What does it cost to align the spins of Tb³⁹⁺?

Tb³⁹⁺ (iron-like terbium) has 26 electrons and a fixed nucleus, with H = Σᵢ(−½∇ᵢ² − 65/rᵢ) + W (continuum, nonrelativistic, atomic units), where W sums 1/rᵢⱼ over 325 pairs. Bound the lowest energy E(S) at total spin S = 0, 2, 4, 6, 8, 10, 12 and 13, and compare it with the ground state's, E₀.

Bounds, including those on the percentage cost of full polarization, are rounded outwards (lower ones down, upper ones up). Gaps and percentages come from the printed numbers.

The Hartree–Fock determinant [Ar] 3d⁸ ³F gives E₀ ≤ −10208. A multiplet of spin S or more has a component with 13 + S electrons up and 13 − S down, which fill levels separately. Without W, shell n holds n² of each at −2112.5/n²:

S | up, by shell | down, by shell | Σ 1/(2n²) | E(S) ≥
0 | 1 + 4 + 8 | 1 + 4 + 8 | 26/9 | −12206
2 | 1 + 4 + 9 + 1 | 1 + 4 + 6 | 275/96 | −12103
4 | 1 + 4 + 9 + 3 | 1 + 4 + 4 | 811/288 | −11898
6 | 1 + 4 + 9 + 5 | 1 + 4 + 2 | 797/288 | −11693
8 | 1 + 4 + 9 + 7 | 1 + 4 | 87/32 | −11487
10 | 1 + 4 + 9 + 9 | 1 + 2 | 81/32 | −10695
12 | 1 + 4 + 9 + 11 | 1 | 75/32 | −9903
13 | 1 + 4 + 9 + 12 | 0 | 15/8 | −7922

This already excludes S ≥ 12 for the ground state. Smearing the 26 electrons to Gaussians of width s lowers their repulsion, and their difference from a screening charge (charges q shaped like exp(−r²/a²)) has a positive Coulomb energy. Dropping that square gives Onsager's inequality W ≥ Σᵢu(rᵢ) − D, with u(r) = maxₛ[Σq erf(r/√(a² + s²))/r − 1/(√(2π)s)] and D = ΣΣqq′/√(π(a² + a′²)). That leaves independent electrons, whose lowest levels we add up. In −½∇² − 65/r + u with no condition on the spin, (q, a) = (1.9, 0.024), (7, 0.072), (17, 0.2) gives D ≤ 1918.36 and, per electron, the lower bounds 1s² −1877.88, 2s² −360.41, 2p⁶ −348.27, 3s² −127.68, 3p⁶ −122.28, 3d⁸ −112.32, so E₀ ≥ −8453.80 − 1918.36 ≥ −10373.

Refitting the screening for each S, and taking a determinant of that spin, brackets each excitation energy:

S | determinant | E(S) ≤ | E(S) ≥ | E(S) − E₀
0 | [Ar] 3d⁸ | −10207 | −10373 | 0 to 166
2 | [Ar] 3d⁷ 4s | −10162 | −10324 | 0 to 211
4 | [Ar] 3d⁵ 4s 4p² | −10062 | −10218 | 0 to 311
6 | [Ne] 3s² 3p⁴ 3d⁵ 4s 4p³ 4d | −9937 | −10086 | 122 to 436
8 | [Ne] 3s 3p³ 3d⁵ 4s 4p³ 4d³ | −9802 | −9942 | 266 to 571
10 | 1s² 2s² 2p⁴ 3s 3p³ 3d⁵ 4s 4p³ 4d⁵ | −9206 | −9327 | 881 to 1167
12 | 1s² 2s 2p³ 3s 3p³ 3d⁵ 4s 4p³ 4d⁵ 4f² | −8573 | −8673 | 1535 to 1800
13 | 1s 2s 2p³ 3s 3p³ 3d⁵ 4s 4p³ 4d⁵ 4f³ | −6710 | −6787 | 3421 to 3663

Here are the certificates for four of these rows. For S = 4, (q, a) = (1.6, 0.022), (6, 0.064), (12.3, 0.17), (6, 0.37) and D ≤ 1754.65 (the unrounded sum of self-energies near 46.4, 224, 355, 38.8 and cross terms near 160, 130, 29.2, 458, 108, 205). For S = 6, (q, a) = (1.7, 0.023), (6.1, 0.065), (11, 0.17), (7.1, 0.39) and D ≤ 1688.35 (the unrounded sum of self-energies near 50.1, 228, 284, 51.6 and cross terms near 170, 123, 34.9, 416, 124, 207). For S = 10, (q, a) = (1.7, 0.023), (4.3, 0.064), (8.6, 0.15), (11.3, 0.38) and D ≤ 1449.65 (the unrounded sum of self-energies near 50.1, 115, 197, 134 and cross terms near 121, 109, 56.9, 256, 142, 268). For S = 13, (q, a) = (1.1, 0.031), (3.2, 0.072), (8, 0.16), (13.8, 0.37) and D ≤ 1200.82 (the unrounded sum of self-energies near 15.6, 56.7, 160, 205 and cross terms near 50.7, 60.9, 46.1, 165, 132, 309). Lower bounds on the filled levels:

subshell | S = 4 | S = 6 | S = 10 | S = 13
1s | 1↑ 1↓ −1886.74 | 1↑ 1↓ −1890.50 | 1↑ 1↓ −1913.66 | 1↑ −1957.90
2s | 1↑ 1↓ −368.53 | 1↑ 1↓ −372.01 | 1↑ 1↓ −386.08 | 1↑ −404.09
2p | 3↑ 3↓ −356.69 | 3↑ 3↓ −360.23 | 3↑ 1↓ −376.07 | 3↑ −397.62
3s | 1↑ 1↓ −132.41 | 1↑ 1↓ −134.46 | 1↑ −140.38 | 1↑ −145.82
3p | 3↑ 3↓ −127.27 | 3↑ 1↓ −129.44 | 3↑ −135.93 | 3↑ −142.24
3d | 5↑ −118.04 | 5↑ −120.56 | 5↑ −128.05 | 5↑ −135.23
4s | 1↑ −65.99 | 1↑ −66.77 | 1↑ −68.83 | 1↑ −70.34
4p | 2↑ −63.72 | 3↑ −64.54 | 3↑ −66.76 | 3↑ −68.50
4d | empty | 1↑ −60.73 | 5↑ −63.18 | 5↑ −65.01
4f | empty | empty | empty | 3↑ −60.37

So E(4) ≥ −8462.75 − 1754.65 ≥ −10218, E(6) ≥ −8397.00 − 1688.35 ≥ −10086, E(10) ≥ −7877.19 − 1449.65 ≥ −9327 and E(13) ≥ −5585.54 − 1200.82 ≥ −6787. As −10086 > −10208, every ground state of Tb³⁹⁺ has S ≤ 5. S = 4 is not excluded: its determinant is 146 above the best one, but its gap is 156. Between neighbouring rows the bounds prove E(8) < E(10), E(10) < E(12) and E(12) < E(13).

Each gap, split by evaluating the steps in the determinant, against its exchange energy X (uncertified):

S | gap | smearing loss | dropped square | the rest | X | gap/X
0 | 166 | 74 | 89 | 3 | 179 | 0.93
2 | 162 | 72 | 88 | 2 | 177 | 0.92
4 | 156 | 69 | 84 | 3 | 173 | 0.90
6 | 149 | 65 | 81 | 3 | 170 | 0.88
8 | 140 | 61 | 77 | 2 | 170 | 0.82
10 | 121 | 52 | 67 | 2 | 160 | 0.76
12 | 100 | 42 | 56 | 2 | 155 | 0.65
13 | 77 | 28 | 47 | 2 | 140 | 0.55

From S = 0 to 13 the antiparallel pairs, which no Fermi hole keeps apart, go from 169 to 0, and the smearing loss from 41% to 20% of X. Full polarization costs between 33.5% and 35.4% of the total binding energy.